Ground-space overlaps and the gap of a 4-state chain with a matrix-product ground state

On an infinite chain with the states |0⟩, |1⟩, |2⟩, |3⟩, Ω has amplitudes ⋯A(s₁)A(s₂)⋯, where
A(0) = [[0,2], [0,2]]
A(1) = [[0,2], [0,0]]
A(2) = [[1,0], [0,0]]
A(3) = [[1,1], [−2,2]]
In H = Σhᵢ, each h projects 2 adjacent sites on the kernel of their density matrix in Ω. Bound the bulk gap Δ.

All bounds are rounded outwards (lower ones down, upper ones up). Percentages come from the printed bounds.

The entries of A(s₁)A(s₂) give the 2-site states that occur in Ω:
(1,1): −4|03⟩ − 4|13⟩ + |22⟩ + |23⟩ + |32⟩ − |33⟩
(1,2): 4|00⟩ + 4|03⟩ + 4|10⟩ + 4|13⟩ + 2|20⟩ + 2|21⟩ + |23⟩ + 4|30⟩ + 2|31⟩ + 3|33⟩
(2,1): −4|03⟩ − 2|32⟩ − 6|33⟩
(2,2): 4|00⟩ + 4|03⟩ − 4|31⟩ + 2|33⟩
They span 4 of 16 dimensions. Products of length 1 span all 2×2 matrices and 2 sites have exactly 4 zero-energy states. So on any longer stretch those differ only by their end indices, and Ω is the infinite chain's only one.

Lower bounds. Let εₘ be the least nonzero level of m consecutive terms with open ends. Terms more than 1 apart commute, so their products are ≥ 0, and ‖h‖ ≤ 1. Squaring the block and adding its translates, as Knabe did, then gives Δ ≥ (mεₘ − 1)/(m − 1), which no length below makes positive. A semidefinite program also finds a γ for which H² − γH splits into positive m-term pieces and positive distant products, so Δ ≥ γ.
m | largest matrix | εₘ ≥ | unknowns in the program | γ | seconds
2 | 60 | 0.2332 | 40 | 0.00717 | 0.07
3 | 252 | 0.1969 | 1600 | 0.0847 | 3
4 | 1020 | 0.1735 | – | not run | 0.9

The transfer map E(X) = ΣA(s)XA(s)ᵀ is [[2,1,1,9], [−2,2,−2,6], [−2,−2,2,6], [4,−4,−4,8]] on X₁₁,X₁₂,X₂₁,X₂₂. From (x − 4)(x − 10)(x² + 32) = 0 its top eigenvalue is λ = 10, with left eigenvector L = [[2,−1], [−1,3]] and right R = [[17,5], [5,14]]. The next in modulus is 5.66e^(±0.50πi), so the correlation length is 1.76.

Inner products of n-site ground states are entries of Eⁿ:
E²: [[36,−34,−34,102], [20,−18,−34,30], [20,−34,−18,30], [56,−28,−28,52]]
E³: [[616,−372,−372,732], [264,−68,−132,108], [264,−132,−68,108], [432,−152,−152,584]]
E⁴: [[5648,−2312,−2312,6936], [1360,−40,−296,2040], [1360,−296,−40,2040], [3808,−1904,−1904,6736]]
E⁵: [[48288,−22096,−22096,78576], [11552,−6288,−7312,26544], [11552,−7312,−6288,26544], [42176,−23136,−23136,65312]]
They fix δ = ‖G_XY G_YZ − G_XYZ‖, where G projects on the zero-energy states of adjacent stretches X, Y, Z. Following Fannes, Nachtergaele and Werner, cover the chain by blocks XY of m terms, s = |X| = |Z| sites apart. Each is at least εₘ(1 − G), and those projectors add up to an operator with gap at least 1 − 2δ. Averaging over the s placements gives Δ ≥ (s/m)εₘ(1 − 2δ):
2+1+2 sites: δ ≤ 0.769, no bound
2+2+2 sites: δ ≤ 0.349, Δ ≥ (2/3)·0.1969·0.302 ≥ 0.0396
3+2+3 sites: δ ≤ 0.343, Δ ≥ (3/4)·0.1735·0.314 ≥ 0.0408
Nachtergaele's martingale method instead sorts an excitation by the leftmost site Z at which it leaves the ground space. If YZ has n sites and m terms, X is infinite and δ√n < 1, then Δ ≥ εₘ(1 − δ√n)²/m:
∞+2+1 sites: δ ≤ 0.325, δ√3 ≤ 0.563, Δ ≥ 0.2332·0.437²/2 ≥ 0.0222
∞+3+1 sites: δ ≤ 0.215, δ√4 ≤ 0.43, Δ ≥ 0.1969·0.57²/3 ≥ 0.0213
∞+4+1 sites: δ ≤ 0.0981, δ√5 ≤ 0.22, Δ ≥ 0.1735·0.78²/4 ≥ 0.0263

One site has density matrix [[84,28,5,55], [28,56,10,20], [5,10,17,34], [55,20,34,173]]/330. A single mode Σₓe^(ikx)(Oₓ − ⟨O⟩)Ω is orthogonal to Ω, so Δ is at most its energy f/S, where f and S are the Fourier sums over all x of ⟨O₀†HOₓ⟩ and of the connected Cₓ = ⟨O₀†Oₓ⟩. Cₓ and S come from unrounded values. The 9 best distinct bounds from the |s⟩⟨t|, with k the best multiple of π/2 or π/3 for each O:
O | ⟨O⟩ | C₀, C₁, C₂ | f | k | S | Δ ≤
|0⟩⟨0| | 14/55 | 574/3025, 112/3025, −0.0241 | 0.16567 + 0.037383 cos k | π/2 | 0.26053 | 0.636
|0⟩⟨1| | 14/165 | 0.162, −0.00720, −0.00720 | 0.18224 − 0.030185 cos k | π/2 | 0.18367 | 0.993
|0⟩⟨3| | 1/6 | 983/1980, −59/9900, −0.0183 | 0.590 − 0.0332 cos k | π/2 | 0.551 | 1.08
|1⟩⟨1| | 28/165 | 0.141, −0.0288, −0.00165 | 0.1597 − 0.04929 cos k | 2π/3 | 0.1902 | 0.970
|1⟩⟨2| | 1/33 | 0.0506, −1/1089, −58/27225 | 0.0610 − 0.00807 cos k | π/2 | 29/510 | 1.08
|3⟩⟨0| | 1/6 | 449/1980, −59/9900, −0.0183 | 0.2096 − 0.02360 cos k | π/2 | 0.2811 | 0.746
|3⟩⟨1| | 2/33 | 904/5445, 0.0400, −0.00416 | 0.137 + 0.0137 cos k | 0 | 0.247 | 0.611
|3⟩⟨2| | 17/165 | 0.0409, 74/27225, −0.00940 | 0.0325 − 0.00163 cos k | π/2 | 641/9350 | 0.475
|3⟩⟨3| | 173/330 | 0.249, −0.0176, −0.0435 | 0.21356 − 0.049474 cos k | π/2 | 0.37734 | 0.566
Optimizing a plane wave of one tensor that replaces the A's on 1, 2, 3, 4 sites (12, 48, 192, 768 parameters, 3 s) gives Δ ≤ 0.110, 0.106, 0.106, 0.105 at k = π/2.

So 0.0847 ≤ Δ ≤ 0.105, a width of 19% of the upper bound. Overlapping blocks reach 39% of the upper bound, and the martingale method 25%.